Ground-state bootstrap of four planar rotors with gear-like coupling

The angles φⱼ have period 2π, and nⱼ = −i ∂/∂φⱼ has no cut-off. H = n₁² + n₂² + n₃² + 0.5n₄² + V, with
  V = −3 cos(φ₂ + φ₄) − 3 cos(φ₃ + φ₄) − 3 cos(2φ₁ + φ₂) − 3 cos(2φ₂ + φ₃).
Bound the ground energy E₀ on both sides.

Bounds are rounded outwards (lower ones down, upper ones up). Gaps and growth factors come from the printed numbers.

The ground state is invariant under φ₁ → φ₁ + π and (φ₁, φ₂, φ₃, φ₄) → (−φ₁, −φ₂, −φ₃, −φ₄). For an angle θ, write i[H, θ] = 2κm with [θ, m] = i, and V′ = i[m, V]. The stationarity of m sin tθ is the recursion 2κt⟨m cos tθ m⟩ = ⟨V′ sin tθ⟩ − ½κt³⟨cos tθ⟩. For instance, at t = 1:
  θ = 2φ₁ + φ₂: κ = 5, m = 0.4n₁ + 0.2n₂, V′ = 0.6 sin(φ₂ + φ₄) + 3 sin(2φ₁ + φ₂) + 1.2 sin(2φ₂ + φ₃)
    ⟨m cos θ m⟩ = 0.15 − 0.25⟨cos(2φ₁ + φ₂)⟩ + 0.03⟨cos(2φ₁ − φ₄)⟩ + 0.06⟨cos(2φ₁ − φ₂ − φ₃)⟩ − 0.03⟨cos(2φ₁ + 2φ₂ + φ₄)⟩ − 0.15⟨cos(4φ₁ + 2φ₂)⟩ − 0.06⟨cos(2φ₁ + 3φ₂ + φ₃)⟩
  θ = 2φ₂ + φ₃: κ = 5, m = 0.4n₂ + 0.2n₃, V′ = 1.2 sin(φ₂ + φ₄) + 0.6 sin(φ₃ + φ₄) + 1.2 sin(2φ₁ + φ₂) + 3 sin(2φ₂ + φ₃)
    ⟨m cos θ m⟩ = 0.15 − 0.25⟨cos(2φ₂ + φ₃)⟩ + 0.03⟨cos(2φ₂ − φ₄)⟩ + 0.06⟨cos(φ₂ + φ₃ − φ₄)⟩ + 0.06⟨cos(2φ₁ − φ₂ − φ₃)⟩ − 0.06⟨cos(3φ₂ + φ₃ + φ₄)⟩ − 0.03⟨cos(2φ₂ + 2φ₃ + φ₄)⟩ − 0.06⟨cos(2φ₁ + 3φ₂ + φ₃)⟩ − 0.15⟨cos(4φ₂ + 2φ₃)⟩

For a real periodic F, H is the local energy ε = (H exp F)/exp F plus a positive form in the operators ∂ⱼ − ∂ⱼF. Take
  F = 0.48 cos(φ₂ + φ₄) + 0.71 cos(φ₃ + φ₄) + 0.39 cos(2φ₁ + φ₂) + 0.36 cos(2φ₂ + φ₃)
  ∂₁F = −0.78 sin(2φ₁ + φ₂)
  ∂₂F = −0.48 sin(φ₂ + φ₄) − 0.39 sin(2φ₁ + φ₂) − 0.72 sin(2φ₂ + φ₃)
  ∂₃F = −0.71 sin(φ₃ + φ₄) − 0.36 sin(2φ₂ + φ₃)
  ∂₄F = −0.48 sin(φ₂ + φ₄) − 0.71 sin(φ₃ + φ₄)
  ε = −1.255125 − 2.28 cos(φ₂ + φ₄) − 0.1704 cos(φ₂ − φ₃) − 1.935 cos(φ₃ + φ₄) − 1.05 cos(2φ₁ + φ₂) − 0.1872 cos(2φ₁ − φ₄) − 1.2 cos(2φ₂ + φ₃) − 0.2556 cos(2φ₂ − φ₄) − 0.3456 cos(φ₂ + φ₃ − φ₄) − 0.2808 cos(2φ₁ − φ₂ − φ₃) + 0.1728 cos(2φ₂ + 2φ₄) + 0.1704 cos(φ₂ + φ₃ + 2φ₄) + 0.378075 cos(2φ₃ + 2φ₄) + 0.1872 cos(2φ₁ + 2φ₂ + φ₄) + 0.3456 cos(3φ₂ + φ₃ + φ₄) + 0.2556 cos(2φ₂ + 2φ₃ + φ₄) + 0.38025 cos(4φ₁ + 2φ₂) + 0.2808 cos(2φ₁ + 3φ₂ + φ₃) + 0.324 cos(4φ₂ + 2φ₃)
A sum of squares proves ε ≥ −7.4, so E₀ ≥ −7.4.

At level L, an operator O combines products of up to L of V's exponentials, and of up to L − 1 with one nⱼ. Every state has ⟨O†O⟩ ≥ 0, and the ground state is stationary and has ⟨O†[H, O]⟩ ≥ 0 too. The least and greatest ⟨H⟩ that they allow bound E₀, by exactly checked semidefinite duals. The gap is from the lower bound to the best trial energy, relative to the energy gained from V, −E₀ ≈ 5.05.

L | operators | lower, from ⟨O†O⟩ alone | lower | upper | gap | seconds
1 | 13 | −6.05 | −5.69 | none | 0.13 | 0.1
2 | 77 | −5.16 | −5.080 | −1.98 | 0.0065 | 33

Trial states give E₀ ≤ −4.65 (a product state) and E₀ ≤ −5.047 (all |nⱼ| ≤ 6). With constraints left out at level 2:

restriction | lower | distance from the best trial energy grows by
⟨O†[H, O]⟩ ≥ 0 only at level 1, stationarity kept | −5.147 | ×3.0
no new operator uses φ₂ + φ₄ | −5.19 | ×4.3
no new operator uses φ₃ + φ₄ | −5.20 | ×4.6

The constraints bound other means too. The last two columns are uncertified.

mean of | certified at level 2, with ⟨H⟩ ≤ the trial energy | an optimum of ⟨O†O⟩ ≥ 0 at level 1 | product state
cos(2φ₁ + φ₂) | [0.44, 0.55] | 0.57 | 0.45
cos(2φ₂ + φ₃) | [0.506, 0.583] | 0.60 | 0.54
cos(φ₂ + φ₄) | [0.753, 0.787] | 0.78 | 0.80
cos(φ₃ + φ₄) | [0.727, 0.763] | 0.76 | 0.74

Second-order perturbation theory gives −7.80, which is provably too low. The harmonic approximation min V + ½Σω, with min V ≈ −12 and ω ≈ 1.87, 2.62, 4.53, 6.86, gives −4.06, which is provably too high.